O(4) quantum rotors on the chain

Each site of the infinite chain has a unit vector n with 4 components, whose squared angular momentum L² has levels l(l + 2). A site has 2 neighbours.
H = ½ Σ L_i² − 16 Σ_⟨ij⟩ n_i·n_j.
Bound the ground-state energy per site, e.

Bounds are rounded outwards (lower ones down, upper ones up). Gaps come from the printed bounds.

Write the coupling as −16n·γn, where the matrix γ has 1/2 on bonds. Then −1 ≤ γ ≤ 1, and dropping L² gives e ≥ −16. Next give each bond the share |γ_ij| of its ends' kinetic energy. Its ground state is rotation invariant, and there it is |γ_ij| times the pendulum L² − 32 cos θ, with cos θ = n_i·n_j, which is tridiagonal on the zonal harmonics C_l, since cos θ C_l = ((l + 2)C_(l+1) + l C_(l−1))/(2l + 2). Its off-diagonal entries are negative, so putting any positive numbers in place of the C_l bounds it by the least ratio of a row's value to its C_l. Successive ratios C_l/C_(l−1) = 0.667, 0.515, 0.404, 0.332, 0.354, 1, 1, … give at least −21.36. The shares add up to ½ per site, so e ≥ −10.680.

Completing a square gives L_i² ≥ div F_i − F_i² for any tangent field F_i. For a matrix B = b(γ), let F_i be the part of (Bn)_i tangent to the sphere, and s = n_i·(Bn)_i. Then L_i² ≥ 3(B_ii − s) + s² − (Bn)_i², and s² − 3s ≥ −9/4. What is left of H is a quadratic form in unit vectors, which its extreme eigenvalue bounds, so
e ≥ (3/2) tr b − 9/8 − ½ max(b² + 32γ),
with the trace taken per site and the maximum over −1 ≤ γ ≤ 1. Closed walks give tr γ² = 2/2² = 1/2, tr γ⁴ = 6/2⁴ and tr γ⁶ = 20/2⁶, while tr γ = tr γ³ = tr γ⁵ = 0.
b = 4.42 − 3.62γ has tr b = 4.42 and b² + 32γ = 19.5364 − 0.0008γ + 13.1044γ² ≤ 32.642, so e ≥ −10.816.
b = 5.47 − 3.61γ − 1.3γ² has tr b = 4.82 and b² + 32γ = 29.9209 − 7.4934γ − 1.1899γ² + 9.386γ³ + 1.69γ⁴ ≤ 32.314, so e ≥ −10.052.
b = 5.67 − 2.82γ − 1.45γ² − 0.97γ³ has tr b = 4.945 and b² + 32γ = 32.1489 + 0.0212γ − 8.4906γ² − 2.8218γ³ + 7.5733γ⁴ + 2.813γ⁵ + 0.9409γ⁶ ≤ 32.185, so e ≥ −9.800.
The spherical model's b = √(32 − 32γ) has tr b ≥ 5.0927 by Gauss quadrature, so e ≥ −9.486, which is the spin-wave energy less 9/8.

From above, independent rotors with |ψ|² = exp(κ cos θ) have ⟨cos θ⟩ = m(κ) = I₂(κ)/I₁(κ) and energy (3/8)κm − 16m². At κ = 10, m = 0.854185 and e ≤ −8.470. Let h = 32γn. The Jastrow state |ψ|² = exp(½β Σ n·h) has, by parts, the energy ((3/8)β − ½)⟨n·h⟩. Take β = 0.33. Its bonds are independent, so ⟨n·h⟩ = 32m(5.28) ≥ 23.454, and e ≤ −8.824. If |ψ|² is the distribution of the directions of correlated Gaussian vectors, the bound is only −7.857.

The table collects the lower bounds, by the degree of b. Gaps to −8.824 are relative to the best trial state's zero-point energy, −8.824 + 16 = 7.176.
method | e ≥ | gap | seconds
single bonds | −10.680 | 26% | –
degree 1 | −10.816 | 28% | 0.005
degree 2 | −10.052 | 17% | 0.007
degree 3 | −9.800 | 14% | 0.008
degree 5 | −9.621 | 11% | 0.02
degree 8 | −9.545 | 10% | 0.08
square root | −9.486 | 9.2% | 0.08
So −9.486 ≤ e ≤ −8.824. Second-order perturbation theory gives −(256)/12 ≈ −21.333, below the proved floor. Spin waves give −16 + 3/2 × 5.093 ≈ −8.36, above a trial state.

With N components, the coupling scaled as N(N − 1), and the better lower bound's gap relative to the size of the upper bound:
N | factor | e ≥ (bonds) | e ≥ (square root) | e ≤ | state | gap
2 | 1/6 | −1.884 | −1.753 | −1.572 | product | 12%
3 | 1/2 | −5.44 | −4.90 | −4.50 | Jastrow | 8.9%
5 | 5/3 | −17.60 | −15.52 | −14.52 | Jastrow | 6.9%
9 | 6 | −62.22 | −54.11 | −51.18 | Jastrow | 5.7%
16 | 20 | −205.60 | −177.32 | −169.79 | Gaussian | 4.4%
32 | 248/3 | −844.60 | −725.09 | −709.51 | Gaussian | 2.2%